Which solvable potential comes closest to the hyperbolic screened Coulomb potential?

In the continuum in three dimensions, H = −½∇² + V(r) in atomic units, with V(r) = −0.02/sinh(0.02r). With n radial nodes, bound the levels (n = 0, ℓ = 0), (n = 0, ℓ = 1), (n = 1, ℓ = 0) and (n = 1, ℓ = 1) by pointwise comparison with solvable potentials. Errors, in brackets, are relative to the binding energy.

Bounds are rounded outwards (lower ones down, upper ones up); bounds on U − W may have an extra margin. Errors and the gap come from the printed numbers.

Let U be V plus the centrifugal term. If U − W ≥ c everywhere, min–max puts each level above c plus W's level, and U − W ≤ c puts it below. Each c is proved in interval arithmetic, for rounded parameters. Only some of the forms tried are listed. On each side the last is the best, leaving aside any that barely improves on a simpler one or whose fitted range far exceeds the state's radius. Errors are measured from the middle of the node count's interval.

For n = 0, ℓ = 0, U = −0.02/sinh(0.02r), and a validated node count gives −0.49990004 < E < −0.49990002.
- The Coulomb form, W = ½[s(s − 1)/r² − b/r], has the level ½[−b²/(2n + 2s)²]. With s = 1 and b = 2: W = −1/r and U − W ≥ −0.0000001, tightest at r = 0. Adding ½[−(2/2)²] ≈ −0.500000 gives E ≥ −0.50001 (0.022%).
- From below, the search found no gain, after rounding, from moving s away from 1 in the Coulomb form.
- Coulomb, with s = 1 and b = 2: W = −1/r and U − W ≤ 0.00471, tightest at r ≈ 130. Adding ½[−(2/2)²] ≈ −0.50000 gives E ≤ −0.4952 (0.94%).
- The trigonometric Rosen–Morse form, W = ½[s(s − 1)α²/sin²(αr) − bα cot(αr)], has the level ½[−b²/(2n + 2s)² + α²(n + s)²] inside a wall at π/α. With α = 0.014, s = 1 and b = 2: W = −0.014 cot(0.014r) and U − W ≤ 0.00000943, tightest at r ≈ 11. Adding ½[0.014² − (2/2)²] ≈ −0.49990200 gives E ≤ −0.4998925 (0.0015%).
- From above, the search found no gain, after rounding, from moving s away from 1 in the Coulomb form.
The gap is 0.024%. This is how far the two best curves lie from U:
r | 0.28 | 0.66 | 1.3 | 2.4 | 3.8
probability inside r | 2% | 15% | 48% | 86% | 98%
Coulomb, below | 0.000019 | 0.000044 | 0.000087 | 0.000160 | 0.000253
trigonometric Rosen–Morse, above | 0.000009 | 0.000009 | 0.000008 | 0.000006 | 0.000005

For n = 0, ℓ = 1, U = −0.02/sinh(0.02r) + 1/r², and a validated node count gives −0.12466759 < E < −0.12466758.
- Coulomb, with s = 2 and b = 2: W = 1/r² − 1/r and U − W ≥ −0.000001, tightest at r = 0 and ∞. Adding ½[−(2/4)²] ≈ −0.125000 gives E ≥ −0.12501 (0.27%).
- Coulomb, with s = 2 and b = 2: W = 1/r² − 1/r and U − W ≤ 0.00471, tightest at r ≈ 130. Adding ½[−(2/4)²] ≈ −0.12500 gives E ≤ −0.1202 (3.6%).
- Kratzer, with s = 2.03 and b = 2.06: W = 1.04545/r² − 1.03/r and U − W ≤ 0.00516, tightest at r ≈ 3.1. Adding ½[−(2.06/4.06)²] ≈ −0.12872 gives E ≤ −0.1235 (0.94%).
- Trigonometric Rosen–Morse, with α = 0.014, s = 2 and b = 2: W = 0.000196/sin²(0.014r) − 0.014 cot(0.014r) and U − W ≤ −0.00005619, tightest at r ≈ 10. Adding ½[0.028² − (2/4)²] ≈ −0.12460800 gives E ≤ −0.1246641 (0.0028%).

For n = 1, ℓ = 0, U = −0.02/sinh(0.02r), and a validated node count gives −0.12460132 < E < −0.12460131.
- Coulomb, with s = 1 and b = 2: W = −1/r and U − W ≥ −0.000001, tightest at r = 0 and ∞. Adding ½[−(2/4)²] ≈ −0.125000 gives E ≥ −0.12501 (0.33%).
- Coulomb, with s = 1 and b = 2: W = −1/r and U − W ≤ 0.00471, tightest at r ≈ 130. Adding ½[−(2/4)²] ≈ −0.12500 gives E ≤ −0.1202 (3.5%).
- Kratzer, with s = 1.01 and b = 2.02: W = 0.00505/r² − 1.01/r and U − W ≤ 0.00502, tightest at r ≈ 1.0 and 130. Adding ½[−(2.02/4.02)²] ≈ −0.12625 gives E ≤ −0.1212 (2.7%).
- Trigonometric Rosen–Morse, with α = 0.014, s = 1 and b = 2: W = −0.014 cot(0.014r) and U − W ≤ 0.00000943, tightest at r ≈ 11. Adding ½[0.028² − (2/4)²] ≈ −0.12460800 gives E ≤ −0.1245985 (0.0023%).

For n = 1, ℓ = 1, U = −0.02/sinh(0.02r) + 1/r², and a validated node count gives −0.05473371 < E < −0.05473370.
- Coulomb, with s = 2 and b = 2: W = 1/r² − 1/r and U − W ≥ −0.000001, tightest at r = 0 and ∞. Adding ½[−(2/6)²] ≈ −0.055556 gives E ≥ −0.05556 (1.5%).
- Kratzer, with s = 1.99 and b = 1.99: W = 0.98505/r² − 0.995/r and U − W ≥ −0.000075, tightest at r ≈ 4.6 and ∞. Adding ½[−(1.99/5.98)²] ≈ −0.055370 gives E ≥ −0.05545 (1.3%).
- Coulomb, with s = 2 and b = 2: W = 1/r² − 1/r and U − W ≤ 0.00471, tightest at r ≈ 130. Adding ½[−(2/6)²] ≈ −0.05556 gives E ≤ −0.0508 (7.2%).
- Kratzer, with s = 2.06 and b = 2.08: W = 1.0918/r² − 1.04/r and U − W ≤ 0.00501, tightest at r ≈ 130. Adding ½[−(2.08/6.12)²] ≈ −0.05776 gives E ≤ −0.0527 (3.7%).
- Trigonometric Rosen–Morse, with α = 0.014, s = 2 and b = 2: W = 0.000196/sin²(0.014r) − 0.014 cot(0.014r) and U − W ≤ −0.00005619, tightest at r ≈ 10. Adding ½[0.042² − (2/6)²] ≈ −0.05467356 gives E ≤ −0.0547297 (0.0073%).

By these comparisons, the step from (n = 0, ℓ = 1) up to (n = 1, ℓ = 0) is between −0.00035 and 0.00042, which leaves their order open.